H₅⁴⁺ as a regular pentagon: a lower bound from the local energy, built term by term

An electron moves around these fixed nuclei, with positions (x, y, z) in bohr:
  1: charge 1 at (3.06, 0, 0)
  2: charge 1 at (0.95, 2.91, 0)
  3: charge 1 at (−2.48, 1.8, 0)
  4: charge 1 at (−2.48, −1.8, 0)
  5: charge 1 at (0.95, −2.91, 0)
E is the ground-state energy. In atomic units, without the constant repulsion between the nuclei, H = −∇²/2 + V, where V is the sum over the nuclei of −(charge)/(distance from the nucleus). Write Δ for ∇².
A variational calculation with many Gaussians gives E ≈ −1.5402 (computed). The task is to prove a lower bound without a basis set.

Terms that are alike share a coefficient, and are written as sums:
  Σ is over all the nuclei
  Σ_K is over the pairs (1, 2), (1, 5), (2, 3), (3, 4) and (4, 5), 3.6 apart
Inside a sum, a is the electron's distance from the first nucleus and b from the second. So |∇a| = 1 and Δa = 2/a, and c = ∇a·∇b is the cosine of the angle between the directions to the two nuclei. Also r² = x² + y² + z².

The local energy of φ = exp(−S) is
  W = Hφ/φ = V + ΔS/2 − |∇S|²/2.
For any state ψ, integration by parts gives ⟨ψ|H − W|ψ⟩ = ∫|∇ψ − ψ∇φ/φ|²/2 ≥ 0, so E ≥ inf W (Barta's inequality). Here S must be finite inside the region. It may have cusps, but no kink across a surface, which would add a delta function to W. W is concave in the coefficients of S, so optimizing them is a convex problem with one constraint for each configuration, and only a few constraints are active. Adding a multiple of f to S changes W at the rate Δf/2 − ∇S·∇f. It can raise the best bound by at most its coefficient times the sum of these rates, weighted by the active constraints' Lagrange multipliers. Limits are for ε → 0⁺. Where W diverges, the constraint is that its leading coefficient is not negative, and the rates are those of that coefficient. The rates use the printed coefficients. Multipliers and optimized values are only computed. The multipliers add up to 1, apart from those where W diverges, and negligible ones are left out. “Proved” means that W ≥ the bound was verified for all configurations by interval arithmetic on boxes, with 1/r as a coordinate far away, and with each pole bounded through its coefficient. Proved bounds are rounded down, and the gaps and their percentages come from the bounds and E as printed.

Start with S = α Σ(a), a product of orbitals on all the nuclei. W's poles at the nuclei must not be negative, so α ≥ 1. But far away all the ∇a are parallel, so |∇S|² tends to at least 25, and the best bound is only −25/2. S needs each cusp only near its own nucleus.

Each new term comes from a scan of simple ones, with additive constants sized from the variational calculation. Every candidate in turn is added, with all the coefficients roughly optimized, and one is picked by how close its bound comes to the computed E, with a penalty for a long formula. The other candidates shown are sampled afterwards, favouring those that gain, but leaving out any that beat it or nearly tie. Pairs of the candidates shown are tried too, though some may be skipped. A pair is kept only if it looks clearly better than those tried that include the term picked and have no tiny coefficient. The search also tries dropping a term that it added earlier, or changing any additive constant in it. These tries are reported only when they are adopted.

Round 1. About 70 candidates are tried for a term βf, including these:
  f = Σ(1/(10 + a²)), Δf = Σ(8a²/(10 + a²)³ − 6/(10 + a²)²).
  f = 1/Σ(a), for which, with m for the sum, ∇m = Σ((1)∇a), Δm = Σ(2/a) and Δf = 2|∇m|²/m³ − Δm/m².
  f = ln(Σ(exp(−0.5a))), for which, with m for the sum, ∇m = Σ((−0.5 exp(−0.5a))∇a), Δm = Σ((0.25 − 1/a) exp(−0.5a)) and Δf = Δm/m − |∇m|²/m².
  f = Σ(1/(1 + a²)), Δf = Σ(8a²/(1 + a²)³ − 6/(1 + a²)²).
  f = ln(Σ(exp(−2a))), for which, with m for the sum, ∇m = Σ((−2 exp(−2a))∇a), Δm = Σ((4 − 4/a) exp(−2a)) and Δf = Δm/m − |∇m|²/m².
With all the coefficients optimized again:
  f | best β | bound
  Σ(1/(10 + a²)) | no gain (meaning under about 1% of what is left to gain)
  1/Σ(a) | −79 | −8.59
  ln(Σ(exp(−0.5a))) | −3.2 | −1.60
  Σ(1/(1 + a²)) | no gain
  ln(Σ(exp(−2a))) | −0.43 | −1.98
Keep ln(Σ(exp(−0.5a))), so that S = α Σ(a) + β ln(Σ(exp(−0.5a))).
With β = −3.2 and α = −0.04, E ≥ −1.603 is proved, which leaves a gap of 0.063 to the computed E.
At the optimum, the active constraint is:
  (1) (2.93, 0, 0.82), 0.83 from nucleus 1: multiplier 1

Round 2. About 60 candidates are tried for a term γf, including these:
  f = Σ_K((a − b)²), Δf = Σ_K(12 − 4a/b − 4b/a − 4c).
  f = ln(Σ(1/(3 + a)²)), for which, with m for the sum, ∇m = Σ((−2/(3 + a)³)∇a), Δm = Σ(6/(3 + a)⁴ − 4/(a(3 + a)³)) and Δf = Δm/m − |∇m|²/m².
  f = Σ_K(ab/(0.5 + a + b)), Δf = Σ_K(2a/(b(0.5 + a + b)) + 2b/(a(0.5 + a + b)) + 2c/(0.5 + a + b) − 2a(2 + c)/(0.5 + a + b)² − 2b(2 + c)/(0.5 + a + b)² + 4ab(1 + c)/(0.5 + a + b)³).
  f = Σ_K(ln(2 + ab)), Δf = Σ_K(2a/(b(2 + ab)) + 2b/(a(2 + ab)) + 2c/(2 + ab) − a²/(2 + ab)² − b²/(2 + ab)² − 2abc/(2 + ab)²).
  f = ln(Σ(1/(1 + a)²)), for which, with m for the sum, ∇m = Σ((−2/(1 + a)³)∇a), Δm = Σ(6/(1 + a)⁴ − 4/(a(1 + a)³)) and Δf = Δm/m − |∇m|²/m².
One more from the sample is left out, because its weighted sum of rates is unreliable.
With all the coefficients optimized again:
  f | rate at (1) | best γ | bound
  Σ_K((a − b)²) | 1.0 | 0.033 | −1.570
  ln(Σ(1/(3 + a)²)) | 0.038 | 0.47 | −1.587
  Σ_K(ab/(0.5 + a + b)) | −0.12 | −0.13 | −1.592
  Σ_K(ln(2 + ab)) | −0.41 | −0.030 | −1.592
  ln(Σ(1/(1 + a)²)) | 0.19 | 0.061 | −1.592
Keep Σ_K((a − b)²), so that S = α Σ(a) + β ln(Σ(exp(−0.5a))) + γ Σ_K((a − b)²).
With γ = 0.033, β = −4.96 and α = −0.218, E ≥ −1.571 is proved, which leaves a gap of 0.031.
At the optimum, the active constraints are:
  (1) (0, 0, 0), 3.1 from nuclei 1, 2, 3, 4 and 5: multiplier 0.57
  (2) (3.55, 0.53, 0), 0.72 from nucleus 1: multiplier 0.37
  (3) (3.1, 0, 0.9), 0.90 from nucleus 1: multiplier 0.06

Round 3. About 55 candidates are tried for a term δf, including these:
  f = ln(Σ(1/(5 + a²))), for which, with m for the sum, ∇m = Σ((−2a/(5 + a²)²)∇a), Δm = Σ(8a²/(5 + a²)³ − 6/(5 + a²)²) and Δf = Δm/m − |∇m|²/m².
  f = Σ(1/(1 + a²)).
  f = ln(Σ(1/(10 + a)⁴)), for which, with m for the sum, ∇m = Σ((−4/(10 + a)⁵)∇a), Δm = Σ(20/(10 + a)⁶ − 8/(a(10 + a)⁵)) and Δf = Δm/m − |∇m|²/m².
  f = Σ_K(1/(a + b)), Δf = Σ_K(−2/(a(a + b)²) − 2/(b(a + b)²) + 4(1 + c)/(a + b)³).
With all the coefficients optimized again:
  f | rates at (1), (2), (3) | weighted sum | best δ | bound
  ln(Σ(1/(5 + a²))) | −0.027, −0.012, −0.00018 | −0.020 | −0.13 | −1.5683
  Σ(1/(1 + a²)) | 0.029, 0.085, 0.25 | 0.063 | 0.027 | −1.5690
  ln(Σ(1/(10 + a)⁴)) | −0.041, 0.065, 0.060 | 0.0043 | 1.2 | −1.5652
  Σ_K(1/(a + b)) | −0.030, 0.11, 0.086 | 0.029 | 0.42 | −1.5587
Keep Σ_K(1/(a + b)), so that S = α Σ(a) + β ln(Σ(exp(−0.5a))) + γ Σ_K((a − b)²) + δ Σ_K(1/(a + b)).
With δ = 0.4, γ = 0.03, β = −4.85 and α = −0.1877, E ≥ −1.5594 is proved, which leaves a gap of 0.019.
At the optimum, the active constraints are:
  (1) (0, 0, 0), 3.1 from nuclei 1, 2, 3, 4 and 5: multiplier 0.46
  (2) (4, 0.7, 0), 1.2 from nucleus 1: multiplier 0.36
  (3) (2.8, 0.4, 0), 0.48 from nucleus 1: multiplier 0.18

Round 4. About 50 candidates are tried for a term ηf, including these:
  f = Σ_K(ln(2 + ab)).
  f = Σ_K((a − b)²/(a + b)²), Δf = Σ_K(4(a − b)/(a(a + b)²) − 4(a − b)/(b(a + b)²) + 4(1 − c)/(a + b)² − 4(a − b)²/(a(a + b)³) − 4(a − b)²/(b(a + b)³) + 12(1 + c)(a − b)²/(a + b)⁴).
  f = ln(Σ(exp(−2a))).
  f = 1/Σ(a).
  f = 1/(10 + r²), Δf = 8r²/(10 + r²)³ − 6/(10 + r²)².
With all the coefficients optimized again:
  f | rates at (1), (2), (3) | weighted sum | best η | bound
  Σ_K(ln(2 + ab)) | 0.541, −1.94, 2.00 | −0.090 | no gain
  Σ_K((a − b)²/(a + b)²) | 0.18, 0.43, −1.1 | 0.040 | no gain
  ln(Σ(exp(−2a))) | 1.3, 0.80, −2.7 | 0.4 | 0.0047 | −1.5575
  1/Σ(a) | −0.0070, 0.0083, −0.0070 | −0.0015 | −2.3 | −1.5560
  1/(10 + r²) | −0.030, 0.013, −0.0055 | −0.010 | −0.50 | −1.5552
Keep 1/(10 + r²), so that S = α Σ(a) + β ln(Σ(exp(−0.5a))) + γ Σ_K((a − b)²) + δ Σ_K(1/(a + b)) + η/(10 + r²).
With η = −0.5, δ = 0.4, γ = 0.035, β = −5.19 and α = −0.224, E ≥ −1.5558 is proved, which leaves a gap of 0.016.
At the optimum, the active constraints are:
  (1) (2.79, 0.58, 0), 0.64 from nucleus 1: multiplier 0.37
  (2) (3, 0, 1.4), 1.4 from nucleus 1: multiplier 0.23
  (3) (0.21, 0, 0.95), 3.0 from nucleus 1: multiplier 0.22
  (4) (3.7, 0.9, 0), 1.1 from nucleus 1: multiplier 0.18

Round 5. About 45 candidates are tried for a term ζf, including these:
  f = ln(Σ(1/(3 + a)²)).
  f = Σ_K(1/(a² + b²)), Δf = Σ_K(−12/(a² + b²)² + 8a²/(a² + b²)³ + 8b²/(a² + b²)³ + 16abc/(a² + b²)³).
  f = Σ_K(ln(2 + ab)).
  f = ln(Σ(exp(−1.2a))), for which, with m for the sum, ∇m = Σ((−1.2 exp(−1.2a))∇a), Δm = Σ((1.44 − 2.4/a) exp(−1.2a)) and Δf = Δm/m − |∇m|²/m².
  f = Σ_K(ab/(a + b)), Δf = Σ_K(2a/(b(a + b)) + 2b/(a(a + b)) + 2c/(a + b) − 2a(2 + c)/(a + b)² − 2b(2 + c)/(a + b)² + 4ab(1 + c)/(a + b)³).
  f = Σ_K(1/(10 + ab)), Δf = Σ_K(−2a/(b(10 + ab)²) − 2b/(a(10 + ab)²) − 2c/(10 + ab)² + 2a²/(10 + ab)³ + 2b²/(10 + ab)³ + 4abc/(10 + ab)³).
  f = ln(Σ(1/(1 + a²))), for which, with m for the sum, ∇m = Σ((−2a/(1 + a²)²)∇a), Δm = Σ(8a²/(1 + a²)³ − 6/(1 + a²)²) and Δf = Δm/m − |∇m|²/m².
With all the coefficients optimized again:
  f | rates at (1), (2), (3), (4) | weighted sum | best ζ | bound
  ln(Σ(1/(3 + a)²)) | −0.166, 0.170, 0.0127, 0.183 | 0.013 | 0.078 | −1.5544
  Σ_K(1/(a² + b²)) | −0.058, 0.055, 0.012, 0.053 | 0.0034 | no gain
  Σ_K(ln(2 + ab)) | 0.91, −1.2, 0.18, −1.5 | −0.17 | −0.0052 | −1.5543
  ln(Σ(exp(−1.2a))) | −0.81, 0.46, 0.43, 0.35 | −0.036 | −0.016 | −1.5548
  Σ_K(ab/(a + b)) | 1.15, −1.09, 0.226, −1.51 | −0.047 | −0.012 | −1.5548
  Σ_K(1/(10 + ab)) | −0.028, 0.034, −0.0023, 0.040 | 0.0042 | 0.41 | −1.5538
  ln(Σ(1/(1 + a²))) | −0.70, 0.42, 0.11, 0.35 | −0.075 | −0.014 | −1.5542
Keep Σ_K(1/(10 + ab)), so that S = α Σ(a) + β ln(Σ(exp(−0.5a))) + γ Σ_K((a − b)²) + δ Σ_K(1/(a + b)) + η/(10 + r²) + ζ Σ_K(1/(10 + ab)).
With ζ = 0.4, η = −0.6, δ = 0.4, γ = 0.035, β = −5.231 and α = −0.222, E ≥ −1.5542 is proved, which leaves a gap of 0.014.
At the optimum, the active constraints are:
  (1) (0.26, 0, 1.23), 3.1 from nucleus 1: multiplier 0.37
  (2) (2.84, 0.56, 0), 0.60 from nucleus 1: multiplier 0.29
  (3) (3, 0, 1.5), 1.5 from nucleus 1: multiplier 0.25
  (4) (3.9, 0.9, 0), 1.2 from nucleus 1: multiplier 0.09
  (5) (3.06 + ε, 0, 0), on nucleus 1: εW → α − 0.347β − 14.4γ − 0.155δ − 0.0719ζ − 1 (to three digits), multiplier 0.083

Round 6. About 40 candidates are tried for a term κf, including these:
  f = Σ(ln(2 + a²)), Δf = Σ(6/(2 + a²) − 4a²/(2 + a²)²).
  f = ln(Σ(1/(1 + a)²)).
  f = ln(Σ(1/(1 + a)⁴)), for which, with m for the sum, ∇m = Σ((−4/(1 + a)⁵)∇a), Δm = Σ(20/(1 + a)⁶ − 8/(a(1 + a)⁵)) and Δf = Δm/m − |∇m|²/m².
  f = Σ_K(1/(2 + ab)), Δf = Σ_K(−2a/(b(2 + ab)²) − 2b/(a(2 + ab)²) − 2c/(2 + ab)² + 2a²/(2 + ab)³ + 2b²/(2 + ab)³ + 4abc/(2 + ab)³).
With all the coefficients optimized again:
  f | rates at (1), (2), (3), (4), (5) | weighted sum | best κ | bound
  Σ(ln(2 + a²)) | 0.0053, 1.0, −0.95, −1.3, 0 | −0.063 | −0.025 | −1.5525
  ln(Σ(1/(1 + a)²)) | 0.099, −0.35, 0.40, 0.50, −1.8 | −0.069 | −0.037 | −1.5520
  ln(Σ(1/(1 + a)⁴)) | 0.39, −1.2, 0.96, 1.1, −4.0 | −0.20 | −0.024 | −1.5509
  Σ_K(1/(2 + ab)) | 0.038, −0.033, 0.16, 0.23, −1.8 | −0.084 | −0.012 | −1.5533
Keep ln(Σ(1/(1 + a)⁴)), so that S = α Σ(a) + β ln(Σ(exp(−0.5a))) + γ Σ_K((a − b)²) + δ Σ_K(1/(a + b)) + η/(10 + r²) + ζ Σ_K(1/(10 + ab)) + κ ln(Σ(1/(1 + a)⁴)).
With κ = −0.024, ζ = 2.1, η = −1.5, δ = 0.4, γ = 0.034, β = −5.232 and α = −0.2098, E ≥ −1.5513 is proved, which leaves a gap of 0.011.
At the optimum, the active constraints are:
  (1) (1.7, 0, 0.9), 1.6 from nucleus 1: multiplier 0.44
  (2) (3.06, 0.66, 0), 0.66 from nucleus 1: multiplier 0.38
  (3) (5.3, 0, 0), 2.2 from nucleus 1: multiplier 0.1
  (4) (2.6, 0, 1.4), 1.5 from nucleus 1: multiplier 0.08
  (5) (3.06 + ε, 0, 0), on nucleus 1: εW → α − 0.347β − 14.4γ − 0.155δ − 0.0719ζ − 3.98κ − 1 (to three digits), multiplier 0.037

Round 7. About 30 candidates are tried for a term νf, including these:
  f = Σ_K(ln(10 + (a − b)²)), Δf = Σ_K(4(a − b)/(a(10 + (a − b)²)) − 4(a − b)/(b(10 + (a − b)²)) + 4(1 − c)/(10 + (a − b)²) + 8(a − b)²(c − 1)/(10 + (a − b)²)²).
  f = Σ_K(ln(2 + (a − b)²)), Δf = Σ_K(4(a − b)/(a(2 + (a − b)²)) − 4(a − b)/(b(2 + (a − b)²)) + 4(1 − c)/(2 + (a − b)²) + 8(a − b)²(c − 1)/(2 + (a − b)²)²).
  f = ln(Σ(1/(5 + a²))).
  f = Σ_K((a − b)²/(a + b)²).
  f = ln(Σ(1/(1 + a))), for which, with m for the sum, ∇m = Σ((−1/(1 + a)²)∇a), Δm = Σ(2/(1 + a)³ − 2/(a(1 + a)²)) and Δf = Δm/m − |∇m|²/m².
With all the coefficients optimized again:
  f | rates at (1), (2), (3), (4), (5) | weighted sum | best ν | bound
  Σ_K(ln(10 + (a − b)²)) | 0.40, −0.47, −0.15, 0.17, −0.63 | −0.027 | −0.044 | −1.5503
  Σ_K(ln(2 + (a − b)²)) | 0.36, −1.2, −0.28, 0.022, −0.96 | −0.36 | −0.0029 | −1.5502
  ln(Σ(1/(5 + a²))) | −0.0126, −0.138, 0.393, 0.0991, 0 | −0.011 | −0.17 | −1.5499
  Σ_K((a − b)²/(a + b)²) | 0.25, −0.10, 0.26, 0.32, −2.2 | 0.042 | 0.050 | −1.5492
  ln(Σ(1/(1 + a))) | 0.018, −0.030, 0.23, 0.11, −0.58 | 0.0069 | 0.12 | −1.5501
Keep Σ_K((a − b)²/(a + b)²), so that S = α Σ(a) + β ln(Σ(exp(−0.5a))) + γ Σ_K((a − b)²) + δ Σ_K(1/(a + b)) + η/(10 + r²) + ζ Σ_K(1/(10 + ab)) + κ ln(Σ(1/(1 + a)⁴)) + ν Σ_K((a − b)²/(a + b)²).
With ν = 0.05, κ = −0.07, ζ = 2.78, η = −2, δ = 0.38, γ = 0.03, β = −4.912 and α = −0.1821, E ≥ −1.5496 is proved, which leaves a gap of 0.0094.

In all, S = −0.1821 Σ(a) − 4.912 ln(Σ(exp(−0.5a))) + 0.03 Σ_K((a − b)²) + 0.38 Σ_K(1/(a + b)) − 2/(10 + r²) + 2.78 Σ_K(1/(10 + ab)) − 0.07 ln(Σ(1/(1 + a)⁴)) + 0.05 Σ_K((a − b)²/(a + b)²)
gives E ≥ −1.5496. The gap is 0.61% of the binding energy, −E.